A lower bound worked in full for the chloromethyl anion (H₂CCl⁻) with C–H at 1.6 Å, (4e, 4o)

The model geometry is Cs, with these bond lengths in Å: C–Cl 1.95; each C–H 1.12. Angles: H1–C–H2 100°, H1–C–Cl 97°. From there C–H1 and C–H2 are set to 1.6 Å, the pieces moving rigidly. H is the Coulomb Hamiltonian of 4 electrons in the 4 natural orbitals of a ¹A′ CASSCF/cc-pVDZ solution, with 11 inner orbitals (9 a′, 2 a″) kept full.

Orbitals (Cs labels; main atomic weights):
1 (a′): σ(C–H); H 1s 50%, C 2p 48%
2 (a″): σ(C–H); H 1s 57%, C 2p 41%
3 (a′): σ*(C–H); H 1s 45%, C 2p 44%
4 (a″): σ*(C–H); C 2p 56%, H 1s 42%

With E_pq = Σ_σ a†_pσ a_qσ, and leaving out the constant energy of the nuclei and inner orbitals, H = Σ h_pq E_pq + ½ Σ (pq|rs)(E_pq E_rs − δ_qr E_ps). The integrals below, rounded to whole millihartrees (mEh), define this finite model, whose lower bounds say nothing about the continuum. Those not related to them by permutation symmetry are zero.
h₁₁ = −1286, h₂₂ = −1277, h₃₃ = −1030, h₄₄ = −977, h₁₃ = −120, h₂₄ = 95
(11|11) = 408, (22|22) = 404, (33|33) = 478, (44|44) = 464, (11|22) = 390, (11|33) = 427, (11|44) = 402, (22|33) = 409, (22|44) = 414, (33|44) = 438
(12|12) = 94, (13|13) = 108, (14|14) = 51, (23|23) = 63, (24|24) = 110, (34|34) = 83
(11|13) = 40, (11|24) = −17, (12|14) = 51, (12|23) = −57, (12|34) = −83, (13|22) = 14, (13|24) = −92, (13|33) = 63, (13|44) = 48, (14|23) = −56, (14|34) = −46, (22|24) = −19, (23|34) = 51, (24|33) = −32, (24|44) = −62

Enclose its lowest singlet energy E by a trial state and a certificate short enough to check.

Energy bounds are rounded outwards (lower ones down, upper ones up), and floors on eigenvalues and the certificate's constant are rounded down. Gaps come from the printed energies.

The determinant Φ with occupations |2200⟩ has E₀ = 2h₁₁ + 2h₂₂ + (11|11) + (22|22) + 4(11|22) − 2(12|12) = −2942. These orthogonal functions have its spin:
E₃₁E₄₂Φ, with squared norm 4 and coupling to Φ 4(13|24) − 2(14|23) = −256
E₃₁²Φ/2, with coupling to Φ (13|13) = 108, lies −2h₁₁ + 2h₃₃ − (11|11) + (33|33) − 4(11|22) + 4(22|33) + 2(12|12) − 2(23|23) = 720 above it
E₄₂²Φ/2, with coupling to Φ (24|24) = 110
E₃₂²Φ/2, with coupling to Φ (23|23) = 63
E₄₁²Φ/2, with coupling to Φ (14|14) = 51
On Φ and these, H − E₀ has the lower triangle [0; −256, 3698; 108, −202, 720; 110, −202, 0, 794; 63, 278, 94, 83, 688; 51, 278, 83, 94, 0, 738]. The coefficients 1, 0.07, −0.11, −0.1, −0.09, −0.07 give E ≤ −2942 − 50.4578/1.0547 ≤ −2989.84. Full CI, which is numerically exact, gives E ≤ −3012.175, so the correlation energy E₀ − E is 70.175 mEh.

On 4 electrons, H is a sum over pairs of K = (h + h′)/3 + v, where h and h′ act on the pair's two electrons and v is their repulsion. A singlet has on average 3 singlet and 3 triplet pairs. Each costs at least K's lowest eigenvalue for its spin (the D condition). The normalized pair 11 has 2×(−1286)/3 + 408 = −449.3, and 12 has (−1286 − 1277)/3 + 390 ± 94. Here are K's blocks, as rounded lower triangles, each with a floor on its eigenvalues that was proved by exact elimination.
Singlet 11, 13, 22, 24, 33, 44: [−449.3; 0, −237.0; 94.0, −80.6, −447.3; 72.1, −139.0, 17.9, −227.3; 108.0, 32.5, 63.0, 72.1, −208.7; 51.0, −65.1, 110.0, −42.9, 83.0, −187.3] ≥ −567.2
Singlet 12, 14, 23, 34: [−370.3; 65.7, −301.3; −83.0, −175.0, −297.0; −148.0, −38.0, 50.7, −148.0] ≥ −477.3
Triplet 12, 14, 23, 34: [−558.3; −36.3, −403.3; −31.0, 9.0, −423.0; −36.0, 54.0, 51.3, −314.0] ≥ −572.8
Triplet 13, 24: [−453.0; −27.0, −447.3] ≥ −477.4
So E ≥ −3×567.2 − 3×572.8 = −3420.0, a gap of 581% of the correlation energy.

Holes give the Q condition. The full shell has the Fock elements F₁₁ = −1286 + 408 + 2×390 − 94 + 2×427 − 108 + 2×402 − 51 = 1307, F₂₂ = −1277 + 404 + 2×390 − 94 + 2×409 − 63 + 2×414 − 110 = 1286, F₃₃ = −1030 + 478 + 2×427 − 108 + 2×409 − 63 + 2×438 − 83 = 1742, F₄₄ = −977 + 464 + 2×402 − 51 + 2×414 − 110 + 2×438 − 83 = 1751, F₁₃ = 210 and F₂₄ = −186, and the energy tr(h + F) = 1516. Its 4 holes have −F for h and the same repulsion, and form 3 singlet and 3 triplet pairs.
Singlet 11, 13, 22, 24, 33, 44: [−463.3; −42.4, −481.3; 94.0, −80.6, −453.3; 72.1, −139.0, 60.8, −488.3; 108.0, −9.9, 63.0, 72.1, −683.3; 51.0, −65.1, 110.0, 0, 83.0, −703.3] ≥ −807.0
Singlet 12, 14, 23, 34: [−380.3; 96.0, −566.3; −113.0, −175.0, −537.3; −148.0, −68.0, 81.0, −643.3] ≥ −728.1
Triplet 12, 14, 23, 34: [−568.3; −6.0, −668.3; −1.0, 9.0, −663.3; −36.0, 24.0, 21.0, −809.3] ≥ −820.5
Triplet 13, 24: [−697.3; −27.0, −708.3] ≥ −730.4
So E ≥ 1516 − 3×807.0 − 3×820.5 = −3366.5, a gap of 505%.

Subtracting squares first does better. Let γ_pq = ⟨E_pq⟩ and Γ_pq,rs = Σ_στ ⟨a†_pσ a†_qτ a_sτ a_rσ⟩ = Γ_qp,sr = Γ_rs,pq in a real state, so that ⟨H⟩ = Σ h_pq γ_pq + ½ Σ (pr|qs) Γ_pq,rs. ‖B‖² is ⟨B†B⟩ summed over any spin components, and P†_pq = a†_p↑a†_q↓ + a†_q↑a†_p↓ (one term if p = q).
s₁ = ‖P†₁₂ − 0.59P†₂₃ + 0.5P†₁₄ − 0.21P†₃₄‖² = 3.2844 − 1.25γ₁₁ − 1.3481γ₂₂ − 0.3922γ₃₃ − 0.2941γ₄₄ + 1.39γ₁₃ − 1.2478γ₂₄ + Γ₁₂,₁₂ + Γ₁₂,₂₁ + 0.25Γ₁₄,₁₄ + 0.25Γ₁₄,₄₁ + 0.3481Γ₂₃,₂₃ + 0.3481Γ₂₃,₃₂ + 0.0441Γ₃₄,₃₄ + 0.0441Γ₃₄,₄₃ + Γ₁₂,₁₄ − 1.18Γ₁₂,₂₃ − 1.18Γ₁₂,₃₂ − 0.42Γ₁₂,₃₄ + Γ₁₂,₄₁ − 0.42Γ₁₂,₄₃ − 0.59Γ₁₄,₂₃ − 0.59Γ₁₄,₃₂ − 0.21Γ₁₄,₃₄ − 0.21Γ₁₄,₄₃ + 0.2478Γ₂₃,₃₄ + 0.2478Γ₂₃,₄₃
s₂ = ‖P†₂₂ + 0.66P†₁₁ + 0.2P†₄₄ + 0.19P†₃₃‖² = 1.5117 − 0.4356γ₁₁ − γ₂₂ − 0.0361γ₃₃ − 0.04γ₄₄ + 0.2178Γ₁₁,₁₁ + 0.5Γ₂₂,₂₂ + 0.01805Γ₃₃,₃₃ + 0.02Γ₄₄,₄₄ + 0.66Γ₁₁,₂₂ + 0.1254Γ₁₁,₃₃ + 0.132Γ₁₁,₄₄ + 0.19Γ₂₂,₃₃ + 0.2Γ₂₂,₄₄ + 0.038Γ₃₃,₄₄
s₃ = ‖P†₂₂ − 0.86P†₁₃ + 0.76P†₂₄ + 0.16P†₄₄‖² = 3.66 − 0.7396γ₁₁ − 1.5776γ₂₂ − 0.7396γ₃₃ − 0.6032γ₄₄ − 1.7632γ₂₄ + 0.7396Γ₁₃,₁₃ + 0.7396Γ₁₃,₃₁ + 0.5Γ₂₂,₂₂ + 0.5776Γ₂₄,₂₄ + 0.5776Γ₂₄,₄₂ + 0.0128Γ₄₄,₄₄ − 1.72Γ₁₃,₂₂ − 1.3072Γ₁₃,₂₄ − 1.3072Γ₁₃,₄₂ − 0.2752Γ₁₃,₄₄ + 1.52Γ₂₂,₂₄ + 0.16Γ₂₂,₄₄ + 0.2432Γ₂₄,₄₄
s₄ = ‖E₁₃ − 0.97E₂₄ + 0.32E₃₁ − 0.31E₄₂‖² = 0.1024γ₁₁ + 0.0961γ₂₂ + γ₃₃ + 0.9409γ₄₄ + 1.1024Γ₁₃,₃₁ + 1.037Γ₂₄,₄₂ + 0.64Γ₁₁,₃₃ − 1.2408Γ₁₂,₃₄ − 2.1384Γ₁₄,₃₂ + 0.6014Γ₂₂,₄₄
s₅ = ‖P†₁₁ + 0.79P†₂₄ − 0.52P†₁₃ + 0.17P†₃₃‖² = 2.8179 − 1.2704γ₁₁ − 0.6241γ₂₂ − 0.2993γ₃₃ − 0.6241γ₄₄ + 1.2168γ₁₃ + 0.5Γ₁₁,₁₁ + 0.2704Γ₁₃,₁₃ + 0.2704Γ₁₃,₃₁ + 0.6241Γ₂₄,₂₄ + 0.6241Γ₂₄,₄₂ + 0.01445Γ₃₃,₃₃ − 1.04Γ₁₁,₁₃ + 1.58Γ₁₁,₂₄ + 0.17Γ₁₁,₃₃ − 0.8216Γ₁₃,₂₄ − 0.1768Γ₁₃,₃₃ − 0.8216Γ₁₃,₄₂ + 0.2686Γ₂₄,₃₃
s₆ = ‖P†₂₃ + 0.68P†₁₂ − 0.26P†₁₄ − 0.16P†₃₄‖² = 3.1112 − 0.53γ₁₁ − 1.4624γ₂₂ − 1.0256γ₃₃ − 0.0932γ₄₄ − 1.4432γ₁₃ + 0.6736γ₂₄ + 0.4624Γ₁₂,₁₂ + 0.4624Γ₁₂,₂₁ + 0.0676Γ₁₄,₁₄ + 0.0676Γ₁₄,₄₁ + Γ₂₃,₂₃ + Γ₂₃,₃₂ + 0.0256Γ₃₄,₃₄ + 0.0256Γ₃₄,₄₃ − 0.3536Γ₁₂,₁₄ + 1.36Γ₁₂,₂₃ + 1.36Γ₁₂,₃₂ − 0.2176Γ₁₂,₃₄ − 0.3536Γ₁₂,₄₁ − 0.2176Γ₁₂,₄₃ − 0.52Γ₁₄,₂₃ − 0.52Γ₁₄,₃₂ + 0.0832Γ₁₄,₃₄ + 0.0832Γ₁₄,₄₃ − 0.32Γ₂₃,₃₄ − 0.32Γ₂₃,₄₃
s₇ = ‖E₁₄ − 0.62E₃₄ − 0.08E₃₂ + 0.06E₄₁‖² = 0.0036γ₁₁ + 0.0064γ₂₂ + 1.3844γ₄₄ + 0.0992γ₂₄ + 1.0036Γ₁₄,₄₁ + 0.0064Γ₂₃,₃₂ + 0.3844Γ₃₄,₄₃ + 0.12Γ₁₁,₄₄ − 0.16Γ₁₂,₄₃ − 0.0096Γ₁₃,₄₂ − 0.0744Γ₁₃,₄₄ − 1.24Γ₁₄,₄₃ + 0.0992Γ₂₃,₃₄
s₈ = ‖E₂₃ − 0.76E₁₄ + 0.13E₃₂ − 0.1E₄₁‖² = 0.01γ₁₁ + 0.0169γ₂₂ + γ₃₃ + 0.5776γ₄₄ + 0.5876Γ₁₄,₄₁ + 1.0169Γ₂₃,₃₂ + 0.152Γ₁₁,₄₄ − 0.3976Γ₁₂,₄₃ − 1.546Γ₁₃,₄₂ + 0.26Γ₂₂,₃₃

In ⟨H⟩ − 105.4s₁ − 132.9s₂ − 60s₃ − 77.5s₄ − 54s₅ − 19s₆ − 55s₇ − 39s₈, these coefficients change:
constant: −3.2844×105.4 − 1.5117×132.9 − 3.66×60 − 2.8179×54 − 3.1112×19 ≥ −977.97
γ₁₁: −1286 + 1.25×105.4 + 0.4356×132.9 + 0.7396×60 − 0.1024×77.5 + 1.2704×54 + 0.53×19 − 0.0036×55 − 0.01×39 ≈ −981.84
γ₂₂: −1277 + 1.3481×105.4 + 132.9 + 1.5776×60 − 0.0961×77.5 + 0.6241×54 + 1.4624×19 − 0.0064×55 − 0.0169×39 ≈ −854.33
γ₃₃: −1030 + 0.3922×105.4 + 0.0361×132.9 + 0.7396×60 − 77.5 + 0.2993×54 + 1.0256×19 − 39 ≈ −1020.34
γ₄₄: −977 + 0.2941×105.4 + 0.04×132.9 + 0.6032×60 − 0.9409×77.5 + 0.6241×54 + 0.0932×19 − 1.3844×55 − 0.5776×39 ≈ −1040.61
γ₁₃: −240 − 1.39×105.4 − 1.2168×54 + 1.4432×19 ≈ −424.79
γ₂₄: 190 + 1.2478×105.4 + 1.7632×60 − 0.6736×19 − 0.0992×55 ≈ 409.06
Γ₁₁,₁₁: 204 − 0.2178×132.9 − 0.5×54 ≈ 148.05
Γ₁₂,₁₂: 390 − 105.4 − 0.4624×19 ≈ 275.81
Γ₁₂,₂₁: 94 − 105.4 − 0.4624×19 ≈ −20.19
Γ₁₃,₁₃: 427 − 0.7396×60 − 0.2704×54 ≈ 368.02
Γ₁₃,₃₁: 108 − 0.7396×60 − 1.1024×77.5 − 0.2704×54 ≈ −36.41
Γ₁₄,₁₄: 402 − 0.25×105.4 − 0.0676×19 ≈ 374.37
Γ₁₄,₄₁: 51 − 0.25×105.4 − 0.0676×19 − 1.0036×55 − 0.5876×39 ≈ −54.75
Γ₂₂,₂₂: 202 − 0.5×132.9 − 0.5×60 = 105.55
Γ₂₃,₂₃: 409 − 0.3481×105.4 − 19 ≈ 353.31
Γ₂₃,₃₂: 63 − 0.3481×105.4 − 19 − 0.0064×55 − 1.0169×39 ≈ −32.7
Γ₂₄,₂₄: 414 − 0.5776×60 − 0.6241×54 ≈ 345.64
Γ₂₄,₄₂: 110 − 0.5776×60 − 1.037×77.5 − 0.6241×54 ≈ −38.72
Γ₃₃,₃₃: 239 − 0.01805×132.9 − 0.01445×54 ≈ 235.82
Γ₃₄,₃₄: 438 − 0.0441×105.4 − 0.0256×19 ≈ 432.87
Γ₃₄,₄₃: 83 − 0.0441×105.4 − 0.0256×19 − 0.3844×55 ≈ 56.72
Γ₄₄,₄₄: 232 − 0.02×132.9 − 0.0128×60 ≈ 228.57
Γ₁₁,₁₃: 80 + 1.04×54 = 136.16
Γ₁₁,₂₂: 94 − 0.66×132.9 ≈ 6.29
Γ₁₁,₂₄: 102 − 1.58×54 = 16.68
Γ₁₁,₃₃: 108 − 0.1254×132.9 − 0.64×77.5 − 0.17×54 ≈ 32.55
Γ₁₁,₄₄: 51 − 0.132×132.9 − 0.12×55 − 0.152×39 ≈ 20.93
Γ₁₂,₁₄: −34 − 105.4 + 0.3536×19 ≈ −132.68
Γ₁₂,₂₃: −114 + 1.18×105.4 − 1.36×19 ≈ −15.47
Γ₁₂,₃₂: 28 + 1.18×105.4 − 1.36×19 ≈ 126.53
Γ₁₂,₃₄: −184 + 0.42×105.4 + 1.2408×77.5 + 0.2176×19 ≈ −39.44
Γ₁₂,₄₁: 102 − 105.4 + 0.3536×19 ≈ 3.32
Γ₁₂,₄₃: −112 + 0.42×105.4 + 0.2176×19 + 0.16×55 + 0.3976×39 ≈ −39.29
Γ₁₃,₂₂: −114 + 1.72×60 = −10.8
Γ₁₃,₂₄: −166 + 1.3072×60 + 0.8216×54 ≈ −43.2
Γ₁₃,₃₃: 126 + 0.1768×54 ≈ 135.55
Γ₁₃,₄₂: −112 + 1.3072×60 + 0.8216×54 + 0.0096×55 + 1.546×39 ≈ 71.62
Γ₁₃,₄₄: −92 + 0.2752×60 + 0.0744×55 ≈ −71.4
Γ₁₄,₂₃: −166 + 0.59×105.4 + 0.52×19 ≈ −93.93
Γ₁₄,₃₂: −184 + 0.59×105.4 + 2.1384×77.5 + 0.52×19 ≈ 53.79
Γ₁₄,₃₄: 96 + 0.21×105.4 − 0.0832×19 ≈ 116.55
Γ₁₄,₄₃: −92 + 0.21×105.4 − 0.0832×19 + 1.24×55 ≈ −3.25
Γ₂₂,₂₄: −38 − 1.52×60 = −129.2
Γ₂₂,₃₃: 63 − 0.19×132.9 − 0.26×39 ≈ 27.61
Γ₂₂,₄₄: 110 − 0.2×132.9 − 0.16×60 − 0.6014×77.5 ≈ 27.21
Γ₂₃,₃₄: 102 − 0.2478×105.4 + 0.32×19 − 0.0992×55 ≈ 76.51
Γ₂₃,₄₃: −64 − 0.2478×105.4 + 0.32×19 ≈ −84.04
Γ₂₄,₃₃: 102 − 0.2686×54 ≈ 87.5
Γ₂₄,₄₄: −124 − 0.2432×60 ≈ −138.59
Γ₃₃,₄₄: 83 − 0.038×132.9 ≈ 77.95
Sharing each, unrounded, among its equal moments gives new integrals, and a new K.
Singlet 11, 13, 22, 24, 33, 44: [−358.45; −3.84, −335.78; 6.29, −7.64, −358.45; 11.79, 14.21, 5.06, −324.73; 32.55, −4.28, 27.61, 61.87, −208.58; 20.93, −50.48, 27.21, −1.58, 77.95, −236.59] ≥ −365.57
Singlet 12, 14, 23, 34: [−356.42; 3.49, −354.53; −15.27, −20.07, −304.28; −39.36, −14.15, 64.41, −197.39] ≥ −365.64
Triplet 12, 14, 23, 34: [−316.05; 0.18, −245.03; −0.20, −73.86, −238.88; −0.07, −10.90, 12.10, −310.84] ≥ −316.06
Triplet 13, 24: [−262.96; −57.41, −247.28] ≥ −313.07
So E ≥ −977.97 − 3×365.64 − 3×316.06 = −3023.07, a gap of 16%, and with the short trial state −3023.07 ≤ E ≤ −2989.84.

What each square buys, with the weights optimized afresh each time:
square | E ≥ with those up to it | E ≥ with all but it
s₁ | −3234 | −3259
s₂ | −3129.7 | −3182.5
s₃ | −3115.9 | −3078.1
s₄ | −3075.6 | −3091.2
s₅ | −3050.3 | −3061.9
s₆ | −3036.6 | −3048.3
s₇ | −3029.2 | −3036.6
s₈ | −3022.8 | −3029.2

A semidefinite program over all squares of aa, a†a† and a†a (DQG) certifies −3013.983 (a gap of 2.6%, in 0.03 s). Adding T1 and T2′, the sums of two squares of cubic operators whose three-electron terms cancel, gives −3012.263 (a gap of 0.13%, in 0.07 s).